Order of two Bloch levels at k = (1, 0, 0) in a body-centred orthorhombic lattice with space group Ibca

A particle in the infinite continuum has H = −∇² + V, with

V = −C₁ + 1.5 C₂ − C₃
C₁ = cos 2x
C₂ = sin 2x cos y sin z
C₃ = sin x sin 2y cos z

The coordinates are the phases bᵢ·r of the conventional cell's reciprocal basis, so ∇² = ∂x² + 1.5∂y² + 2∂z², with energies in units of ħ²b₁²/2m. Reciprocal vectors G = (h, j, l) have integer entries with h + j + l even, and |G|² = h² + 1.5j² + 2l².

At Bloch vector k = (1, 0, 0), sector A is even under (x, y, z) → (−x, y, z + π) and (x, −y, −z + π), and odd under (x + π, −y, z). Sector B is even under (−x + π, y, −z), and odd under (−x, y, z + π) and (x + π, −y, z). Bound their lowest levels, E_A and E_B, and Δ = E_B − E_A.

Bounds are rounded outwards (lower ones down, upper ones up). Percentages, and bounds on Δ for this V, come from the printed numbers.

Term by term V ≥ −(1×1 + 1.5×1 + 1×1) = −3.5, and subdividing the cell proves V ≥ v = −1.81.

Sector A has symmetrized waves of kinetic energy 1, 4.5, 7, …, of which 15 are needed.

function | kinetic energy t | mean square
f₁ = cos x | 1 | 1/2
f₂ = sin x cos y sin z | 4.5 | 1/8
f₃ = cos x cos 2y | 7 | 1/4
f₄ = cos 3x | 9 | 1/2
f₅ = cos x cos 2z | 9 | 1/4
f₆ = sin y sin 2z | 9.5 | 1/4
f₇ = sin 2x sin 2y cos z | 12 | 1/8
f₈ = sin 3x cos y sin z | 12.5 | 1/8
f₉ = cos 2x sin y sin 2z | 13.5 | 1/8
f₁₀ = cos 3x cos 2y | 15 | 1/4
f₁₁ = cos x cos 2y cos 2z | 15 | 1/8
f₁₂ = cos 3x cos 2z | 17 | 1/4
f₁₃ = sin 3y sin 2z | 21.5 | 1/4
f₁₄ = cos 3x cos 2y cos 2z | 23 | 1/8
f₁₅ = cos 2x sin 3y sin 2z | 25.5 | 1/8

C₁f₁ = (1/2) f₁ + (1/2) f₄
C₂f₁ = (1/2) f₂ + (1/2) f₈
C₃f₁ = (1/2) f₇
Vf₁ = −0.5 f₁ + 0.75 f₂ − 0.5 f₄ − 0.5 f₇ + 0.75 f₈
C₁f₂ = −(1/2) f₂ + (1/2) f₈
C₂f₂ = (1/8) f₁ + (1/8) f₃ − (1/8) f₄ − (1/8) f₅ − (1/8) f₁₀ − (1/8) f₁₁ + (1/8) f₁₂ + (1/8) f₁₄
C₃f₂ = (1/8) f₆ − (1/8) f₉ + (1/8) f₁₃ − (1/8) f₁₅
Vf₂ = 0.1875 f₁ + 0.5 f₂ + 0.1875 f₃ − 0.1875 f₄ − 0.1875 f₅ − 0.125 f₆ − 0.5 f₈ + 0.125 f₉ − 0.1875 f₁₀ − 0.1875 f₁₁ + 0.1875 f₁₂ − 0.125 f₁₃ + 0.1875 f₁₄ + 0.125 f₁₅

So f₁ has energy θ = 1 − 0.5 = 0.5, and squared couplings (after normalization) w₂ = 0.75²/4 = 0.140625, w₄ = 0.5² = 0.25, w₇ = 0.5²/4 = 0.0625 and w₈ = 0.75²/4 = 0.140625. Orthogonal to f₁ and f₂, H ≥ t + v ≥ 7 − 1.81 = 5.19. So E = 0.413 is a lower bound if the Schur complement of H − E on f₁ and f₂ is nonnegative. Each other function lowers that by at most the product of its couplings over t + v − E, which leaves 1/2 × [[a, b], [b, c]], with
a = 0.087 − 0.25/6.777 − 0.0625/9.777 − 0.140625/10.277 ≥ 0.03
c = 1.14675 − (9/512)/4.777 − (27/512)/6.777 − 0.0078125/7.277 − 0.0625/10.277 − (1/256)/11.277 − (27/1024)/12.777 − (9/512)/14.777 − 0.0078125/19.277 − (9/1024)/20.777 − (1/256)/23.277 ≥ 1.1235
|b| = |0.1875 − 0.09375/6.777 + 0.09375/10.277| ≤ 0.1828
As a > 0 and ac ≥ b², E_A ≥ 0.413. From above, f₁ + u f₂ has energy (0.5 + 0.375 u + 1.25 u²)/(1 + 0.25 u²), and u = −0.17 gives E_A ≤ 0.469.

Sector B starts at t = 1, 4.5, 7, …, of which 14 are needed.

function | t | mean square
g₁ = sin x | 1 | 1/2
g₂ = cos x cos y sin z | 4.5 | 1/8
g₃ = sin x cos 2y | 7 | 1/4
g₄ = sin 2y cos z | 8 | 1/4
g₅ = sin 3x | 9 | 1/2
g₆ = sin x cos 2z | 9 | 1/4
g₇ = cos 2x sin 2y cos z | 12 | 1/8
g₈ = cos 3x cos y sin z | 12.5 | 1/8
g₉ = sin 2x sin y sin 2z | 13.5 | 1/8
g₁₀ = sin 3x cos 2y | 15 | 1/4
g₁₁ = sin x cos 2y cos 2z | 15 | 1/8
g₁₂ = sin 3x cos 2z | 17 | 1/4
g₁₃ = sin 3x cos 2y cos 2z | 23 | 1/8
g₁₄ = sin 2x sin 3y sin 2z | 25.5 | 1/8

C₁g₁ = −(1/2) g₁ + (1/2) g₅
C₂g₁ = (1/2) g₂ − (1/2) g₈
C₃g₁ = (1/2) g₄ − (1/2) g₇
Vg₁ = 0.5 g₁ + 0.75 g₂ − 0.5 g₄ − 0.5 g₅ + 0.5 g₇ − 0.75 g₈
C₁g₂ = (1/2) g₂ + (1/2) g₈
C₂g₂ = (1/8) g₁ + (1/8) g₃ + (1/8) g₅ − (1/8) g₆ + (1/8) g₁₀ − (1/8) g₁₁ − (1/8) g₁₂ − (1/8) g₁₃
C₃g₂ = (1/8) g₉ + (1/8) g₁₄
Vg₂ = 0.1875 g₁ − 0.5 g₂ + 0.1875 g₃ + 0.1875 g₅ − 0.1875 g₆ − 0.5 g₈ − 0.125 g₉ + 0.1875 g₁₀ − 0.1875 g₁₁ − 0.1875 g₁₂ − 0.1875 g₁₃ − 0.125 g₁₄

Here θ = 1 + 0.5 = 1.5, and w₂ = 0.75²/4 = 0.140625, w₄ = 0.5²/2 = 0.125, w₅ = 0.5² = 0.25, w₇ = 0.5²/4 = 0.0625 and w₈ = 0.75²/4 = 0.140625. Keeping g₁ and g₂, with E = 1.35 below 7 − 1.81:
a = 0.15 − 0.125/4.84 − 0.25/5.84 − 0.0625/8.84 − 0.140625/9.34 ≥ 0.0592
c = 0.6625 − (9/512)/3.84 − (27/512)/5.84 − 0.0625/9.34 − (1/256)/10.34 − (27/1024)/11.84 − (9/512)/13.84 − (9/1024)/19.84 − (1/256)/22.34 ≥ 0.6377
|b| = |0.1875 + 0.09375/5.84 − 0.09375/9.34| ≤ 0.1936
As a > 0 and ac ≥ b², E_B ≥ 1.35. From above, g₁ + u g₂ has energy (1.5 + 0.375 u + u²)/(1 + 0.25 u²), and u = −0.29 gives E_B ≤ 1.445.

So far 0.881 ≤ Δ ≤ 1.032, which already puts A lower. Now let P project on a sector's n functions of least kinetic energy, listed above or not. Ritz's upper bound ignores the rest. Schur's lower bound keeps the couplings to them, but lowers V to −1.81 among them. Aronszajn's lowers W = V + 1.81 ≥ 0 to WP(PWP)⁻¹PW, and also bounds the second level, which Temple's inequality needs.

sector | n | Ritz (upper) | Schur | Aronszajn | Temple | (upper − best lower)/splitting | time
A | 1 | 0.50 | 0.38 | 0.39 | 0.24 | 12% | 4 ms
A | 3 | 0.469 | 0.413 | 0.415 | 0.364 | 5.7% | 5 ms
A | 7 | 0.439 | 0.421 | 0.422 | 0.398 | 1.8% | 5 ms
A | 16 | 0.424037 | 0.423934 | 0.423936 | 0.423462 | 0.011% | 6 ms
A | 37 | 0.42394246 | 0.42394224 | 0.42394224 | 0.42394050 | 2.3×10⁻⁵% | 9 ms
B | 1 | 1.50 | 1.30 | 1.32 | 0.96 | 19% | 5 ms
B | 3 | 1.445 | 1.350 | 1.355 | 1.210 | 9.5% | 6 ms
B | 7 | 1.3830 | 1.3727 | 1.3729 | 1.3445 | 1.1% | 6 ms
B | 17 | 1.37447 | 1.37428 | 1.37429 | 1.37282 | 0.019% | 6 ms
B | 38 | 1.37430265 | 1.37430235 | 1.37430235 | 1.37429802 | 3.2×10⁻⁵% | 9 ms

Hence 0.95035989 ≤ Δ ≤ 0.95036041, and A is lower. Among all the levels at this k (uncertified), E_A is band 1 and E_B is band 4.

First-order perturbation theory gives Δ = 1. Second order gives 0.5 − 0.140625/3.5 − 0.25/8 − 0.0625/11 − 0.140625/11.5 ≈ 0.4107 for A, which is provably too low, by about 1.4% of |Δ|. For B it gives 1.5 − 0.140625/3.5 − 0.125/7 − 0.25/8 − 0.0625/11 − 0.140625/11.5 ≈ 1.3928, which is provably too high, by about 1.9% of |Δ|.

By Hellmann–Feynman, ⟨C⟩ is a level's slope in that term's amplitude. The means in the converged states are uncertified, and the last column is proved.

term | mean in f₁ | in state A | in g₁ | in state B | Δ without the term
C₁ | 1/2 | 0.55 | −1/2 | −0.41 | [−0.0173, −0.0172]
C₂ | 0 | −0.06 | 0 | −0.09 | [0.978, 0.979]
C₃ | 0 | 0.01 | 0 | 0.04 | [0.967, 0.968]

Removing C₁ reverses the order.